One electron on the bare nuclei of carbonic acid

The 6 nuclei of CH₂O₃ are fixed by this idealized Z-matrix, in bohr and degrees:
O1
C2 O1 2.3
O3 C2 2.5 O1 125
O4 C2 2.5 O1 125 O3 180
H5 O3 1.85 C2 104 O1 0
H6 O4 1.85 C2 104 O1 0
One nonrelativistic electron in ℝ³ has H = −½Δ − Σ Zᵢ/rᵢ in atomic units. We enclose the deepest levels of this ion, CH₂O₃³¹⁺.

Bounds are rounded outwards (lower ones down, upper ones up). Percentages come from the printed numbers.

Near a nucleus Z, the other 5 attract by Φ + U₁ + U₂ + …, where the multipole Uₗ has the angular mean square (Mₗrˡ)²/(2l+1), so M₁ is the field. Its 1s level should be near e = −Z²/2 − Φ. Distances are shown rounded, but all sums use them unrounded.
O1: Φ = 6/2.3 + 2×8/4.26 + 2×1/4.27 ≈ 6.834, so e ≈ −38.834. The fields, 1.1 from C2, 0.44 from O3, 0.44 from O4, 0.055 from H5 and 1 more, combine to M₁ = 1.97; M₂ = 0.632 and M₃ = 0.231.
C2: Φ = 8/2.3 + 2×8/2.5 + 2×1/3.45 ≈ 10.458, so e ≈ −28.458. The fields, 1.5 from O1, 1.3 from O3, 1.3 from O4, 0.084 from H5 and 1 more, combine to M₁ = 0.033; M₂ = 0.894 and M₃ = 0.542.
O3 and O4: Φ = 8/4.26 + 6/2.5 + 8/4.10 + 1/1.85 + 1/5.62 ≈ 6.950, so e ≈ −38.950. The fields at O3, 0.96 from C2, 0.48 from O4, 0.44 from O1, 0.29 from H5 and 1 more, combine to M₁ = 1.72; M₂ = 0.498 and M₃ = 0.210.

Cutting space into disjoint balls and their exterior, with Neumann conditions, lowers every level. For a nucleus alone in a ball of radius d, the slopes of hydrogen's regular s and p solutions at Zd give floors, in units of Z²: O (d = 0.9) has its first two levels above −0.501×64 and −0.167×64; C (d = 0.8) has its first two levels above −0.509×36 and −0.193×36; H (d = 0.5) has no level under −3.056. In C2's ball the others attract by at most Σ Z/(distance − 0.8) ≈ 8/1.5 + 2×8/1.7 + 2×1/2.65, which rounds up to 15.5. The exterior's potential is harmonic, so it is lowest on some ball's surface. For each ball, here are that attraction, the floors under its first two levels, and the floor under the potential on its surface.
ball | others | first | second | surface
O1 | 9.7 | −41.8 | −20.4 | −18.6
C2 | 15.5 | −33.9 | −22.5 | −23.0
O3, O4 | 9.9 | −42.0 | −20.6 | −18.8
H5 (the worst H) | 11.9 | −15.0 | – | −13.9
So at most 4 levels lie under ρ = −23, set by C2's surface, and the ground energy is at least −42, against −512 for the united atom.

With that count, Temple's lower bound lies about σ²/(−23 − e) under the energy of a trial function with variance σ². A plain 1s has σ² ≈ M₁²/Z² + 9M₂²/2Z⁴ + 45M₃²/Z⁶. The factor 1 + Σ Uₗ(1/(lZ²) + r/((l+1)Z)), over l ≤ L, cancels those multipoles and gains about 9M₁²/4Z⁴ + 15M₂²/2Z⁶ + 525M₃²/8Z⁸.
O1: σ² ≈ 1.97²/64 + 0.632²/910 + 0.231²/5825 ≈ 0.061, and with every remainder bounded it is at most 0.062, costing 0.062/15.8 = 0.0039. Polarizing gains 0.0021 + 1.1×10⁻⁵ + 2.1×10⁻⁷, and leaves σ² ≤ 0.00065, 5.2×10⁻⁵, 3.8×10⁻⁵ for L = 1, 2, 3.
C2: σ² ≈ 0.033²/36 + 0.894²/288 + 0.542²/1037 ≈ 0.0031, and with every remainder bounded it is at most 0.0033, costing 0.0033/5.46 = 0.00060. Polarizing gains 1.9×10⁻⁶ + 0.00013 + 1.1×10⁻⁵, and leaves σ² ≤ 0.0033, 0.00038, 3.8×10⁻⁵ for L = 1, 2, 3.
O3 and O4: σ² ≈ 1.72²/64 + 0.498²/910 + 0.210²/5825 ≈ 0.047, and with every remainder bounded it is at most 0.047, costing 0.047/16.0 = 0.0029. Polarizing gains 0.0016 + 7.1×10⁻⁶ + 1.7×10⁻⁷, and leaves σ² ≤ 0.00039, 3.3×10⁻⁵, 2.2×10⁻⁵ for L = 1, 2, 3.

Lehmann's method treats the 4 functions together: if (H−λ)(H−ρ) is negative on the span of m of them, m levels lie between λ and ρ. Terms between sites are bounded by Cauchy–Schwarz. This and Ritz's upper bounds take 0.3 s of interval arithmetic. The table has each level's enclosure without polarization, its widths before rounding as L grows, and the best enclosure.
level | near | L=0 | widths at L=1, 2, 3 | best | width/Φ
1 | O3/O4 | [−38.9531, −38.9501] | 2×10⁻⁵, 2×10⁻⁶, 1×10⁻⁶ | [−38.951732, −38.951730] | 3×10⁻⁵%
2 | O3/O4 | [−38.9531, −38.9501] | 2×10⁻⁵, 2×10⁻⁶, 1×10⁻⁶ | [−38.951732, −38.951730] | 3×10⁻⁵%
3 | O1 | [−38.8383, −38.8343] | 4×10⁻⁵, 3×10⁻⁶, 2×10⁻⁶ | [−38.836547, −38.836544] | 4×10⁻⁵%
4 | C2 | [−28.45839, −28.45778] | 0.0006, 7×10⁻⁵, 9×10⁻⁶ | [−28.457931, −28.457921] | 0.0001%

O3 and O4, 4.10 apart, have an element of H − e of at most 4×10⁻⁸ between their functions. Levels 1 and 2 aren't resolved, and differ by at most 2.0×10⁻⁶. The O levels spread over at least 0.115, from O3/O4 up to O1. To more digits O1's e is in [−38.8343873, −38.8343872], so level 3 lies between 0.00215 and 0.00216 below it. The balls' −42 was 7.8% too low.